Certified bond orders and spin densities of a C₁₀H₁₀ anion with one hexagon in the Hubbard model

The neutral parent is C₁₀H₁₀, with the SMILES [CH2]C(=C)c1ccc([CH2])cc1. Its 10 carbons, numbered in that order, have one π orbital each, and the 10 bonds are 1–2–3, 4–5–6–7–8, 9–10, 2–4, 4–10 and 7–9. The Hamiltonian is H = −t Σ hᵢⱼ + U Σ nᵢ↑nᵢ↓, where hᵢⱼ = Σσ (c†ᵢσ cⱼσ + h.c.) hops along a bond. Here t = 1 and U = 2, so energies are in units of t.

Consider the lowest state of this finite lattice model with 11 π electrons and total spin S = Sᶻ = 1/2, or the equal mixture if there are several. We bound its expectation values of 12 local operators X, such as h₅₆, Sᶻ₁, n₁↑n₁↓ and S₅·S₆. A bond's order is ⟨hᵢⱼ⟩/2.

Bounds are rounded outwards (lower ones down, upper ones up, after a tiny safety margin that can shift even round values). Ratios and percentages come from the printed numbers.

The Hückel levels are ±2.236, ±1.732, ±1 (twice) and 0 (twice), so 11 free electrons leave an open shell, with three in the two orbitals at 0. A Lanczos vector of spin 1/2 over 52,920 determinants shows that the lowest doublet has ⟨H⟩ ≤ −6.7315, against −6.1587 for the best determinant found, a correlation energy of 0.5728. So that doublet's ⟨X⟩ lies between the least and greatest values over all moments that obey its ceiling on ⟨H⟩, make ⟨A†B⟩ a positive semidefinite matrix, and have ⟨A†Z⟩ = 0 for Z = Σnᵢ − 11 and the total Sᶻ − 1/2 and S⁺. They are also invariant under the four permutations of the atoms that preserve H. A and B run over 1, cᵢσ, nᵢ, nᵢ↑nᵢ↓, cᵢ↑cᵢ↓ and the spins Sᵢ and the families below, together with adjoints, spin-rotated images and i ↔ j.

level | added | moments | ⟨H⟩ ≥ | room under the ceiling | room/correlation energy | seconds for all X
1 | nᵢ↓cᵢ↑ on the 10 atoms | 481 | −7.2553 | 0.5238 | 91% | 3.6
2 | Sᶻᵢcⱼ↑ + S⁻ᵢcⱼ↓ on the 10 bonds | 953 | −6.9630 | 0.2315 | 40% | 15
3 | Sᶻᵢcₖ↑ + S⁻ᵢcₖ↓ on the 13 pairs i, k two bonds apart | 1941 | −6.8640 | 0.1325 | 23% | 98
4 | stationarity conditions, ⟨[H, A†B]⟩ = 0, true of any eigenstate, for A and B of the form cᵢ↑ or nᵢ↓cᵢ↑ | 2073 | −6.8615 | 0.1300 | 23% | 180

Each end of each interval on ⟨X⟩ has its own verified certificate.

X | level 1 | level 2 | level 3 | level 4 | symmetry-averaged trial state
h₁₂ | [0.64, 1.42] | [0.83, 1.38] | [0.908, 1.338] | [0.973, 1.303] | 1.173
h₂₄ | [−0.12, 1.50] | [0.20, 1.32] | [0.362, 1.202] | [0.527, 1.015] | 0.790
h₄₅ | [0.48, 1.39] | [0.71, 1.32] | [0.809, 1.264] | [0.882, 1.211] | 1.063
h₅₆ | [0.64, 1.74] | [0.94, 1.65] | [1.088, 1.601] | [1.140, 1.527] | 1.416
h₆₇ | [0.35, 1.35] | [0.56, 1.23] | [0.653, 1.167] | [0.759, 1.089] | 0.891
h₅₆ − h₂₄ | [−0.39, 1.51] | [−0.05, 1.20] | [0.120, 1.046] | [0.299, 0.867] | 0.626
Sᶻ₁ | [−0.24, 0.35] | [−0.11, 0.34] | [−0.034, 0.332] | [−0.018, 0.321] | 0.289
Sᶻ₂ | [−0.23, 0.32] | [−0.21, 0.23] | [−0.199, 0.160] | [−0.141, 0.081] | −0.056
n₁↑n₁↓ | [0.00, 0.55] | [0.03, 0.46] | [0.055, 0.397] | [0.080, 0.381] | 0.130
n₈↑n₈↓ | [−0.01, 0.80] | [0.01, 0.65] | [0.051, 0.572] | [0.082, 0.499] | 0.348
S₂·S₄ | [−0.63, 0.63] | [−0.33, 0.10] | [−0.262, 0.053] | [−0.243, 0.044] | −0.081
S₅·S₆ | [−0.65, 0.65] | [−0.46, −0.11] | [−0.412, −0.162] | [−0.399, −0.178] | −0.296

Level 3 proves that bond 5–6 has a higher order than 2–4. No level proves that the spin density on atom 2 is negative, as in the trial state. Subtracting level 4's intervals of h₅₆ and h₂₄ would give [0.125, 1.000], 1.54 times as wide as bounding the difference itself. Stationarity narrows the intervals by 7% for Sᶻ₁ up to 42% for h₂₄.

A worse trial state raises the ceiling. At level 3 the interval for h₂₄ then grows like this:

ceiling raised by | room | interval | width/√room
0 | 0.1325 | [0.362, 1.202] | 2.3
0.1 | 0.2325 | [0.215, 1.319] | 2.3
0.4 | 0.5325 | [−0.103, 1.539] | 2.3
2 | 2.1325 | [−1.044, 1.959] | 2.1

From the first row to the third, the width goes as the room to the power 0.48, near the ½ expected if the least energy at fixed ⟨X⟩ is quadratic in ⟨X⟩.